Thermal correlation of the spin-½ compass–Heisenberg model on the square lattice with two types of bond at T = 16

The infinite square lattice has a site at each integer (x,y). Sites that differ by (1,0) share a bond of type 1, and those that differ by (0,1) share a bond of type 2. Each site has Pauli matrices X, Y, Z, and H is the sum of −2 XᵢXⱼ + YᵢYⱼ + ZᵢZⱼ over bonds of type 1 and XᵢXⱼ − 2 YᵢYⱼ + ZᵢZⱼ over bonds of type 2. Bound ⟨X₁X₂⟩, where spin 1 is on the site at (0,0) and spin 2 is on the site at (1,0), in any equilibrium state at temperature T = 16 that has all of H's symmetries.

Bounds are rounded outwards (lower ones down, upper ones up), unless marked "about". Gaps come from the printed numbers.

In equilibrium no local operator a can lower the free energy, which gives the energy–entropy balance ⟨a†[H,a]⟩/T ≥ ⟨a†a⟩ ln(⟨a†a⟩/⟨aa†⟩). The right side is convex, and so at least its tangent (1 + t)⟨a†a⟩ − c⟨aa†⟩ whenever c ≥ eᵗ.

Number the nearby sites 3 = (−1,0), 4 = (0,1), 5 = (0,−1), 6 = (2,0), 7 = (1,1), 8 = (1,−1). Then [H, X₁] = −2iZ₁Y₂ − 2iZ₁Y₃ + 2iY₁Z₂ + 2iY₁Z₃ + 4iZ₁Y₄ + 4iZ₁Y₅ + 2iY₁Z₄ + 2iY₁Z₅ and [H, Z₁] = 4iY₁X₂ + 4iY₁X₃ + 2iX₁Y₂ + 2iX₁Y₃ − 2iY₁X₄ − 2iY₁X₅ − 4iX₁Y₄ − 4iX₁Y₅, and so on. Symmetry, with complex conjugation, reduces the averages needed below to m₁ = ⟨X₁X₂⟩, m₂ = ⟨Y₁Y₂⟩, m₃ = ⟨Z₁Z₂⟩, m₄ = ⟨Y₂Y₃⟩, m₅ = ⟨X₂X₄⟩, m₆ = ⟨X₂X₃⟩, m₇ = ⟨Z₂Z₃⟩ and m₈ = ⟨Z₂Z₄⟩. Each inequality is scaled to whole numbers.

For a lower bound:
a = X₁X₂ − Z₁Z₂ has ⟨a†a⟩ = 2 + 2m₂, ⟨aa†⟩ = 2 + 2m₂ and ⟨a†[H,a]⟩ = 40m₁ − 16m₂ − 12m₃ − 8m₄ + 32m₅, and with t = 0, c = 1 gives 10m₁ − 4m₂ − 3m₃ − 2m₄ + 8m₅ ≥ 0.
a = −Y₁Y₂ + Z₁Z₂ has ⟨a†a⟩ = 2 + 2m₁, ⟨aa†⟩ = 2 + 2m₁ and ⟨a†[H,a]⟩ = 32m₁ − 20m₂ − 12m₃ − 16m₅ + 16m₆, and with t = 0, c = 1 gives 8m₁ − 5m₂ − 3m₃ − 4m₅ + 4m₆ ≥ 0.
a = Z₂ − iX₁Y₂ − Z₁ has ⟨a†a⟩ = 3 − 2m₁ − 2m₂ − 2m₃, ⟨aa†⟩ = 3 + 2m₁ + 2m₂ − 2m₃ and ⟨a†[H,a]⟩ = −4 + 44m₁ − 16m₂ − 8m₃ + 4m₄ − 8m₅ − 8m₆, and with t = 1/8, c = 17/15 gives −27 + 872m₁ + 422m₂ − 62m₃ + 30m₄ − 60m₅ − 60m₆ ≥ 0.
a = −iY₂ + X₁Z₂ + iY₁ − Z₁X₂ has ⟨a†a⟩ = 4 − 4m₁ − 4m₂ − 4m₃, ⟨aa†⟩ = 4 + 4m₁ − 4m₂ + 4m₃ and ⟨a†[H,a]⟩ = −8 + 56m₁ − 16m₂ − 16m₃ + 8m₄ − 16m₅ − 16m₆ + 8m₇ + 16m₈, and with t = 1/4, c = 9/7 gives −5 + 191m₁ − 16m₂ + 128m₃ + 7m₄ − 14m₅ − 14m₆ + 7m₇ + 14m₈ ≥ 0.
a = Z₂ − iX₁Y₂ − iY₁X₂ + Z₁ has ⟨a†a⟩ = 4 − 4m₁ + 4m₂ + 4m₃, ⟨aa†⟩ = 4 + 4m₁ − 4m₂ + 4m₃ and ⟨a†[H,a]⟩ = −24 + 72m₁ − 48m₂ − 48m₃ − 8m₄ + 48m₅ − 16m₆ − 8m₇ − 16m₈, and with t = −1/4, c = 11/14 gives −19 + 149m₁ − 128m₂ − 40m₃ − 7m₄ + 42m₅ − 14m₆ − 7m₇ − 14m₈ ≥ 0.
Added with weights 32, 52, 2, 4, 3, these make −131 + 3691m₁ + 8m₂ + 16m₃ + 3m₄ − 2m₅ − 10m₆ + 7m₇ + 14m₈ ≥ 0. As no m exceeds 1 in size, m₁ ≥ 71/3691, about 0.019.

For an upper bound:
a = −Y₁Y₂ − Z₁Z₂ has ⟨a†a⟩ = 2 − 2m₁, ⟨aa†⟩ = 2 − 2m₁ and ⟨a†[H,a]⟩ = 32m₁ − 20m₂ − 12m₃ + 16m₅ − 16m₆, and with t = 0, c = 1 gives 8m₁ − 5m₂ − 3m₃ + 4m₅ − 4m₆ ≥ 0.
a = −iY₂ − X₁Z₂ − iY₁ − Z₁X₂ has ⟨a†a⟩ = 4 + 4m₁ + 4m₂ − 4m₃, ⟨aa†⟩ = 4 − 4m₁ + 4m₂ + 4m₃ and ⟨a†[H,a]⟩ = 24 + 72m₁ − 48m₃ − 8m₄ + 16m₅ + 16m₆ + 8m₇ + 16m₈, and with t = 1/2, c = 5/3 gives 13 − 49m₁ + 4m₂ + 58m₃ − 3m₄ + 6m₅ + 6m₆ + 3m₇ + 6m₈ ≥ 0.
a = −iY₂ − X₁Z₂ + iY₁ + Z₁X₂ has ⟨a†a⟩ = 4 + 4m₁ − 4m₂ + 4m₃, ⟨aa†⟩ = 4 − 4m₁ − 4m₂ − 4m₃ and ⟨a†[H,a]⟩ = 8 + 56m₁ − 32m₂ − 16m₃ + 8m₄ − 48m₅ + 16m₆ − 8m₇ − 16m₈, and with t = 1/2, c = 5/3 gives 7 − 55m₁ − 16m₂ − 82m₃ + 3m₄ − 18m₅ + 6m₆ − 3m₇ − 6m₈ ≥ 0.
a = Z₂ + iX₁Y₂ + iY₁X₂ + Z₁ has ⟨a†a⟩ = 4 + 4m₁ − 4m₂ + 4m₃, ⟨aa†⟩ = 4 − 4m₁ + 4m₂ + 4m₃ and ⟨a†[H,a]⟩ = 24 + 72m₁ − 48m₂ + 8m₄ − 48m₅ + 16m₆ − 8m₇ − 16m₈, and with t = 1/2, c = 5/3 gives 13 − 49m₁ + 58m₂ + 4m₃ + 3m₄ − 18m₅ + 6m₆ − 3m₇ − 6m₈ ≥ 0.
Added with weights 73, 26, 16, 9, these make 567 − 2011m₁ + 5m₂ + 13m₃ − 3m₄ − 2m₅ + 14m₆ + 3m₇ + 6m₈ ≥ 0. As no m exceeds 1 in size, m₁ ≤ 613/2011, about 0.305.

Imposing this for every a on k connected sites, at 12 equally spaced t up to ±0.6875, with stationarity and positive density matrices on k + 1 sites, is a semidefinite program. Gaps are relative to a 14-site cluster's uncertified 0.12.
k | shapes of k sites | unknown averages | m₁ ≥ | m₁ ≤ | gap | time
1 | 1 | 3 | −0.502 | 1.000 | 1252% | 0.06 s
2 | 1 | 8 | 0.038 | 0.255 | 181% | 0.1 s
3 | 2 | 87 | 0.076 | 0.196 | 100% | 2 s

At k = 3, the range is [−0.667, 0.667] without the balance inequalities, [0.076, 0.404] with only the negative t, [0.069, 0.196] with only the positive t, and [0.073, 0.199] with four t up to ±0.5625. Leaving out stationarity changes neither end by as much as 0.001. At other temperatures, with the t spaced to suit, it is [0.027, 0.036] at T = 64, [0.048, 0.079] at T = 32, [0.089, 0.468] at T = 8 and [0.045, 0.651] at T = 4.